Completing the square for a three-term power-law potential in three dimensions

(a) A particle in three dimensions has H = −∇² + V with V = r³/4 + r²/2 − 1/r (ħ²/2m = 1). E₀ is its lowest energy. Bound E₀ from below by factorizing H, and from above by a trial state.
(b) As in (a), with V = r³/4 + 2r² − 1/r.
(c) As in (a), with V = r³/4 + 4r² − 1/r.

Bounds are rounded outwards (lower ones down, upper ones up). Gaps, and the percentages by which bounds miss, come from the rounded numbers as printed.

(a) The ground state has no node, so work among radial states. Here ∇²ψ = ψ″ + 2ψ′/r, with weight r².

For real W(r), integrating ‖ψ′ + Wψ‖² by parts gives H = A†A + U, with A = d/dr + W and U = V + div W − W², where div W = W′ + 2W/r (it is enough to treat ψ that vanish near r = 0). As A†A ≥ 0, E₀ ≥ inf U, and a number lies under U if the difference can be written with no negative term.

With W = a, U = r³/4 + r²/2 − a² + (2a − 1)/r, and inf U is largest near a = 1.11. For W = 1,
  div W = 2/r and W² = 1
  U = r³/4 + r²/2 − 1 + 1/r
  r(U − 5/8) = r⁴/4 + r³/2 − 13r/8 + 1 = r(r − 2/3)²(r/4 + 5/6) + (r − 1)² + r/216 ≥ 0
so E₀ ≥ 5/8 = 0.625.

With W = br + a, U = r³/4 + (1/2 − b²)r² − 2abr + 3b − a² + (2a − 1)/r, and inf U is largest near a = 0.500 and b = 0.760. For W = 3r/4 + 1/2,
  div W = 9/4 + 1/r and W² = 9r²/16 + 3r/4 + 1/4
  U = r³/4 − r²/16 − 3r/4 + 2
  U − 57/40 = r³/4 − r²/16 − 3r/4 + 23/40 = (r − 1)²(r/4 + 1/8) + (5/16)(r − 6/5)² ≥ 0
so E₀ ≥ 57/40 = 1.425.

Upper bound. The mean energy of any trial state is at least E₀. The state ψ = e^(−a²r²/2) has ⟨rⁿ⁺²⟩/⟨rⁿ⟩ = (n + 3)/(2a²) and ⟨r⟩ = 2/(√π·a), and kinetic energy 3a²/2. So ⟨H⟩ = 3a²/2 + 1/(√π·a³) + 3/(4a²) − 2a/√π, which has a minimum near a = 1.11, and a = 9/8 gives E₀ ≤ 243/128 + 512/(729√π) + 16/27 − 9/(4√π) < 1.618.

So 1.425 ≤ E₀ ≤ 1.618, a gap of 10% of the kinetic energy (1.88). Numerically (uncertified) E₀ ≈ 1.5976. On the same scale the lower bounds 0.625 and 1.425 miss it by 52% and 9.2%, and the upper by 1.1%. In the numerical state, and for the last W, ⟨A†A⟩ makes up 7% of E₀ − 57/40 and ⟨U − 57/40⟩ the other 93%.

(b) With W = a, U = r³/4 + 2r² − a² + (2a − 1)/r, and inf U is largest near a = 1.37. For W = 3/2,
  div W = 3/r and W² = 9/4
  U = r³/4 + 2r² − 9/4 + 2/r
  r(U − 13/8) = r⁴/4 + 2r³ − 31r/8 + 2 = (r − 3/4)²(r²/4 + 19r/8 + 3623/1088) + (25/272)(r − 47/40)² ≥ 0
so E₀ ≥ 13/8 = 1.625.

With W = br + a, U = r³/4 + (2 − b²)r² − 2abr + 3b − a² + (2a − 1)/r, and inf U is largest near a = 0.500 and b = 1.28. For W = 5r/4 + 1/2,
  div W = 15/4 + 1/r and W² = 25r²/16 + 5r/4 + 1/4
  U = r³/4 + 7r²/16 − 5r/4 + 7/2
  U − 29/10 = r³/4 + 7r²/16 − 5r/4 + 3/5 = (1/4)r(r − 1)² + (15/16)(r − 4/5)² ≥ 0
so E₀ ≥ 29/10 = 2.9.

Upper bound. The state ψ = e^(−a²r²/2) has ⟨rⁿ⁺²⟩/⟨rⁿ⟩ = (n + 3)/(2a²) and ⟨r⟩ = 2/(√π·a), and kinetic energy 3a²/2. So ⟨H⟩ = 3a²/2 + 1/(√π·a³) + 3/a² − 2a/√π, which has a minimum near a = 1.35, and a = 4/3 gives E₀ ≤ 8/3 + 27/(64√π) + 27/16 − 8/(3√π) < 3.088.

So 2.900 ≤ E₀ ≤ 3.088, a gap of 6.8% of the kinetic energy (2.77). Numerically (uncertified) E₀ ≈ 3.0628. On the same scale the lower bounds 1.625 and 2.900 miss it by 52% and 5.9%, and the upper by 0.91%. In the numerical state, and for the last W, ⟨A†A⟩ makes up 5% of E₀ − 29/10 and ⟨U − 29/10⟩ the other 95%.

(c) With W = a, U = r³/4 + 4r² − a² + (2a − 1)/r, and inf U is largest near a = 1.58. For W = 2,
  div W = 4/r and W² = 4
  U = r³/4 + 4r² − 4 + 3/r
  r(U − 37/16) = r⁴/4 + 4r³ − 101r/16 + 3 = (r − 3/4)²(r²/4 + 35r/8 + 133/192) + (275/48)(r − 27/40)² ≥ 0
so E₀ ≥ 37/16 > 2.312.

With W = br + a, U = r³/4 + (4 − b²)r² − 2abr + 3b − a² + (2a − 1)/r, and inf U is largest near a = 0.500 and b = 1.78. For W = 7r/4 + 1/2,
  div W = 21/4 + 1/r and W² = 49r²/16 + 7r/4 + 1/4
  U = r³/4 + 15r²/16 − 7r/4 + 5
  U − 69/16 = r³/4 + 15r²/16 − 7r/4 + 11/16 = (r − 2/3)²(r/4 + 13/48) + (r − 3/4)² + 1/216 ≥ 0
so E₀ ≥ 69/16 > 4.312.

Upper bound. The state ψ = e^(−a²r²/2) has ⟨rⁿ⁺²⟩/⟨rⁿ⟩ = (n + 3)/(2a²) and ⟨r⟩ = 2/(√π·a), and kinetic energy 3a²/2. So ⟨H⟩ = 3a²/2 + 1/(√π·a³) + 6/a² − 2a/√π, which has a minimum near a = 1.55, and a = 19/12 gives E₀ ≤ 361/96 + 1728/(6859√π) + 864/361 − 19/(6√π) < 4.510.

So 4.312 ≤ E₀ ≤ 4.510, a gap of 5.5% of the kinetic energy (3.63). Numerically (uncertified) E₀ ≈ 4.4792. On the same scale the lower bounds 2.312 and 4.312 miss it by 60% and 4.6%, and the upper by 0.85%. In the numerical state, and for the last W, ⟨A†A⟩ makes up 3% of E₀ − 69/16 and ⟨U − 69/16⟩ the other 97%.